80 spins with all-to-all anisotropic exchange: bounds from sums of squares

80 spins ½ in a fully symmetric state have ferromagnetic couplings along x and antiferromagnetic ones along y, in a field (0, 0, 150). On the 81 states of S = 40, with [S_x, S_y] = iS_z,
H = −3 S_x² + S_y² − 150 S_z.
Bound the lowest eigenvalue E.

Bounds are rounded outwards (lower ones down, upper ones up). Gaps and percentages come from the printed numbers, unless stated otherwise.

A coherent state along the unit vector n has ⟨S_x²⟩ = 1580 n_x² + 20, so ⟨H⟩ = −4740 n_x² + 1580 n_y² − 6000 n_z − 40. At n = (√0.6031, 0, 0.63), E ≤ −6678.69. At the unrounded minimum the curvatures of ⟨H⟩/S are 142.06 and 316.00, so harmonic fluctuations would lower its −6678.734 by (√316.00 − √142.06)²/4, to −6687.312 (uncertified). With m the projection on the unrounded best n, the states m = 39 and 38 lie 229 and 455 above m = 40, and |⟨40|H|38⟩| ≈ 61.9. Mixing m ≥ 38 gives E ≤ −6687.031, m ≥ 36 gives E ≤ −6687.617, m ≥ 32 gives E ≤ −6687.691 and m ≥ 24 gives E ≤ −6687.692.

Berezin–Lieb. H is an integral over coherent-state projectors, which resolve the identity, of a function found by S_x → 41 n_x and S_x² → 41·41.5 n_x² − 20.5. So E is at least that function's minimum on the sphere. The function is −5104.5 n_x² + 1701.5 n_y² − 6150 n_z + 41. Adding 5104.5 (n² − 1) and completing squares, E ≥ 41 − 5104.5 − 3075²/5104.5 ≥ −6915.91.

Real squares. Adding 3 times the Casimir S_x² + S_y² + S_z² = 1640 gives H + 4920 = 4 S_y² + 3 S_z² − 150 S_z. Completing each square, E ≥ −4920 − 75²/3 ≥ −6795.00. Equality would need the sharp values S_y = 0 and S_z = 25, against ΔS_x ΔS_y ≥ |⟨S_z⟩|/2 = 12.5.

Complex squares are positive too, and bring in the commutators:
A = 0.001 S_x + 0.06 iS_y, A†A = 0.000001 S_x² + 0.0036 S_y² − 0.00006 S_z,
B = 3.001 S_z − 74.97, B†B = 9.006001 S_z² − 449.96994 S_z + 5620.5009.
With 3.001 times the Casimir,
H + 4921.64 = 0.001 S_x² + 4.001 S_y² + 3.001 S_z² − 150 S_z = A†A/0.001 + B†B/3.001 + r S_y² − 74.97²/3.001,
where r = 4.001 − 0.06²/0.001 ≈ 0.40 > 0. So E ≥ −4921.64 − 74.97²/3.001 ≥ −6794.52.

Diagonalization gives E ≤ −6687.6923, which is about 8.96 below the best coherent state's −6678.734. Gaps are shares of that 8.96. The ground state's unrounded moments give ⟨A†A/0.001⟩ ≈ 47, ⟨B†B/3.001⟩ ≈ 55 and ⟨r S_y²⟩ ≈ 5.3. The harmonic estimate is too high by 4.2%. The best sums of squares of polynomials of degree d in the spin give these bounds, beside the (uncertified) moments of their dual solutions. Each row has its own certificate, which isn't printed, so d = 1 can beat the rounded squares above.
d | operators | E ≥ | gap | ⟨S_x²⟩ | ⟨S_y²⟩ | ⟨S_z²⟩ | ⟨S_z⟩ | time
1 | 4 | −6794.3847 | 1191% | 1015.51 | 0.15 | 624.34 | 24.99 | 30 ms
2 | 9 | −6688.9891 | 14% | 957.76 | 12.46 | 669.78 | 25.52 | 50 ms
3 | 16 | −6687.7512 | 0.66% | 959.26 | 13.15 | 667.59 | 25.49 | 0.2 s
4 | 25 | −6687.6951 | 0.031% | 959.48 | 13.20 | 667.33 | 25.48 | 0.4 s
exact | – | −6687.6924 | – | 959.50 | 13.20 | 667.30 | 25.48 | –

For other spins, with the linear terms multiplied by S/40, the energy, that scale and each method's gap are below. The row S = 40 uses the figures above, and the others unrounded ones.
S | E ≤ | scale | Berezin–Lieb | real squares | d = 1 | d = 2
10 | −422.01 | 3.66 | 1600% | 688% | 673% | 23%
20 | −1675.61 | 4.85 | 2388% | 1096% | 1084% | 29%
40 | −6687.69 | 8.96 | 2547% | 1198% | 1191% | 14%
80 | −26724.50 | 17.3 | 2614% | 1243% | 1240% | 7.1%